Quantum Max Cut on a graph with 12 vertices and 19 edges

On 12 qubits, hᵢⱼ = (1 − SWAPᵢⱼ)/2 projects on a singlet. Bound the top eigenvalue λ of Σ hᵢⱼ over the 19 edges 1–2, 1–5, 2–3, 2–11, 3–4, 3–7, 3–10, 4–5, 4–6, 5–6, 6–7, 6–11, 7–8, 7–12, 8–9, 8–12, 9–10, 10–11, 11–12.

Bounds are rounded outwards (lower ones down, upper ones up). Percentages come from the printed bounds, and the share of λ that the matching achieves is rounded down.

Any state's score bounds λ from below. A maximum cut, {1,3,6,9,11,12} | {2,4,5,7,8,10}, misses 4–5, 6–11, 7–8, 11–12, and scores 15/2 as a product state. Singlets on the matching 1–5, 2–11, 3–10, 4–6, 7–12, 8–9 leave 1/4 on the other edges, and score 6 + 13/4 = 9.25.

From above, a star of d edges has Σh ≤ (d+1)/2, so the positive parts of 2⟨h⟩ − 1 form a fractional matching. Its dual, yᵢ + yⱼ ≥ 1 with y = 1/2 on every vertex, gives λ ≤ (19 + 6)/2 = 12.5.

Squares of Hermitian operators are nonnegative, and expand by h² = h and {hᵢⱼ, hᵢₖ} = (hᵢⱼ + hᵢₖ − hⱼₖ)/2. Images are under (1 9)(2 10)(3 11)(4 12)(5 8)(6 7).
  (3 − 2(h₁,₂ + h₁,₅))² = 9 − 6(h₁,₂ + h₁,₅) − 2h₂,₅, weight 7, 2 images
  (7 − 3(h₂,₃ + h₃,₄ + h₃,₁₀) − 2h₃,₇)² = 49 − 21(h₂,₃ + h₃,₄ + h₃,₁₀) − 15h₃,₇ − 4.5(h₂,₄ + h₂,₁₀ + h₄,₁₀) − 3(h₂,₇ + h₄,₇ + h₇,₁₀), weight 2, 2 images
  (3 − h₃,₇ − 2h₆,₇)² = 9 − 4h₃,₇ − 7h₆,₇ − h₃,₆, weight 3, 2 images
  (3 − 2(h₄,₅ + h₄,₆ + h₅,₆))² = 9 − 6(h₄,₅ + h₄,₆ + h₅,₆), weight 7, 2 images
The weighted sum is ≥ 0, with constant 2×7×9 + 2×2×49 + 2×3×9 + 2×7×9 = 502. Dropping non-edges, each coefficient of −h should reach 42:
  1–2, 9–10: 7×6 = 42
  1–5, 8–9: 7×6 = 42
  2–3, 10–11: 2×21 = 42
  2–11, 3–10: 2×21 = 42
  3–4, 11–12: 2×21 = 42
  3–7, 6–11: 2×15 + 3×4 = 42
  4–5, 8–12: 7×6 = 42
  4–6, 7–12: 7×6 = 42
  5–6, 7–8: 7×6 = 42
  6–7: 2×3×7 = 42
So λ ≤ 502/42 < 11.9524.

Diagonalization certifies 10.4844 ≤ λ ≤ 10.4845. Measured from the lower end, the stars are 19% off and these squares 14%. At level k of a hierarchy, a semidefinite program finds the best sum of squares of degree-k polynomials in Paulis or swaps:
  Pauli level 1 (36 moments): λ ≤ 14.4029, 37% off
  swap level 1 (801 moments, 0.4 s): λ ≤ 11.0017, 4.9% off
  Pauli level 2 (801 moments, 0.8 s): λ ≤ 10.7189, 2.2% off

Uncertified ⟨h⟩ at swap level 1 (in brackets, the top eigenstate), for one edge of each symmetry class: 0.66 (0.63) on 1–2, 0.74 (0.75) on 1–5, 0.54 (0.38) on 2–3, 0.61 (0.72) on 2–11, 0.63 (0.51) on 3–4, 0.49 (0.50) on 3–7, 0.52 (0.60) on 4–5, 0.56 (0.60) on 4–6, 0.40 (0.18) on 5–6, 0.70 (0.72) on 6–7. The relaxation puts 7.503 on the 21 pairs within {1…7}, where a total spin ≥ 1/2 allows (7 − 1)(7 + 3)/8 = 7.5. That constraint with its symmetry images gains almost nothing.

Total spin 6 scores 0. For each lower total spin S, the top eigenvalue, and its bound from swap level 1 with ⟨hS²⟩ = S(S+1)⟨h⟩ imposed:
  S = 5, irrep [11,1], dimension 12 − 1 = 11: 3.133; bound 3.180
  S = 4, irrep [10,2], dimension 66 − 12 = 54: 5.672; bound 6.020
  S = 3, irrep [9,3], dimension 220 − 66 = 154: 7.643; bound 8.223
  S = 2, irrep [8,4], dimension 495 − 220 = 275: 9.257; bound 9.771
  S = 1, irrep [7,5], dimension 792 − 495 = 297: 10.276; bound 10.760
  S = 0, irrep [6,6], dimension 924 − 792 = 132: 10.484; bound 10.950
Only S = 0 and 1 have bounds reaching λ.

By the printed squares alone, the matching achieves 9.25/11.9524 ≥ 77.3% of λ.